Anticommutation bounds for the Ising–Dzyaloshinskii–Moriya model on a 9-site fragment of the simple cubic lattice

With Pauli matrices X, Y, Z on 9 sites, H is the sum of
3ZᵢZⱼ + XᵢYⱼ − YᵢXⱼ on i–j = 1–2, 2–3, 2–4, 2–6, 3–5, 3–7, 4–5, 4–8, 5–9, 6–7, 6–8, 7–9, 8–9
Bound its lowest eigenvalue E₀.

Bounds, including those on the stars' eigenvalues, are rounded outwards (lower ones down, upper ones up). Percentages come from the printed bounds.

The 39 terms alone give E₀ ≥ −13×3 − 26×1 = −65. If strings P anticommute in pairs, (Σ cP)² = Σ c². Split H into such groups, and add up their minima:
  3Z₁Z₂ + X₂Y₃ − Y₂X₆ ≥ −√11
  X₁Y₂ + 3Z₂Z₃ + X₂Y₄ ≥ −√11
  −Y₁X₂ − Y₂X₄ + 3Z₂Z₆ ≥ −√11
  −Y₂X₃ + 3Z₂Z₄ + X₂Y₆ ≥ −√11
  3Z₃Z₅ + X₄Y₅ + X₅Y₉ ≥ −√11
  X₃Y₅ − Y₄X₅ + 3Z₅Z₉ ≥ −√11
  −Y₃X₅ + 3Z₄Z₅ − Y₅X₉ ≥ −√11
  3Z₃Z₇ + X₆Y₇ + X₇Y₉ ≥ −√11
  X₃Y₇ − Y₆X₇ + 3Z₇Z₉ ≥ −√11
  −Y₃X₇ + 3Z₆Z₇ − Y₇X₉ ≥ −√11
  3Z₄Z₈ + X₆Y₈ + X₈Y₉ ≥ −√11
  X₄Y₈ − Y₆X₈ + 3Z₈Z₉ ≥ −√11
  −Y₄X₈ + 3Z₆Z₈ − Y₈X₉ ≥ −√11
So E₀ ≥ −13×√11 ≥ −43.117.

Or split H into stars, each with half of each of one site's bonds. Their lowest eigenvalues are at least −2.5 for {1}, −6.425 for {2} and −4.965 for {3…9}, so E₀ ≥ −43.68.

From above, take a stabilizer state with Z₁Z₂ = Z₂Z₃ = Z₂Z₄ = Z₂Z₆ = Z₃Z₅ = Z₃Z₇ = Z₄Z₈ = Z₅Z₉ = −1. Then Z₄Z₅ = Z₂Z₃·Z₂Z₄·Z₃Z₅ = −1, Z₆Z₇ = Z₂Z₃·Z₂Z₆·Z₃Z₇ = −1, Z₆Z₈ = Z₂Z₄·Z₂Z₆·Z₄Z₈ = −1, Z₇Z₉ = Z₃Z₅·Z₃Z₇·Z₅Z₉ = −1 and Z₈Z₉ = Z₂Z₃·Z₂Z₄·Z₃Z₅·Z₄Z₈·Z₅Z₉ = −1. The other 26 terms average 0, as each anticommutes with one of these (X₁Y₂ with Z₂Z₃, Y₁X₂ with Z₂Z₃, X₂Y₃ with Z₁Z₂, Y₂X₃ with Z₁Z₂, X₂Y₄ with Z₁Z₂, Y₂X₄ with Z₁Z₂, X₂Y₆ with Z₁Z₂, Y₂X₆ with Z₁Z₂, …). So E₀ ≤ −13×3 = −39.

Diagonalization certifies −41.14843 ≤ E₀ ≤ −41.14842. Relative to that upper bound, the groups are 4.8% off, the stars 6.2% and the stabilizer state 5.2%. A moment bound minimizes ⟨H⟩ requiring only ⟨O†O⟩ ≥ 0, for O in the span of 1 and:
  the 27 single Paulis (39 moments after symmetry): no gain over −65
  the 39 terms, knowing only which anticommute (Lovász): E₀ ≥ −43.117, 4.8% off
  the terms, with their true products (114 moments): E₀ ≥ −42.660, 3.7% off
  + all strings on a site or bond (231 moments, 0.1 s): E₀ ≥ −41.635, 1.2% off
  + products of touching terms (1117 moments, 5 s): E₀ ≥ −41.163, 0.035% off
  + products of any two terms (2688 moments, 210 s): E₀ ≥ −41.1485, <0.001% off

Uncertified means of each type of term:
term | Lovász | last relaxation | a ground state
ZZ | −0.905 | −0.943 | −0.943
XY | −0.302 | −0.168 | −0.168
YX | 0.302 | 0.168 | 0.168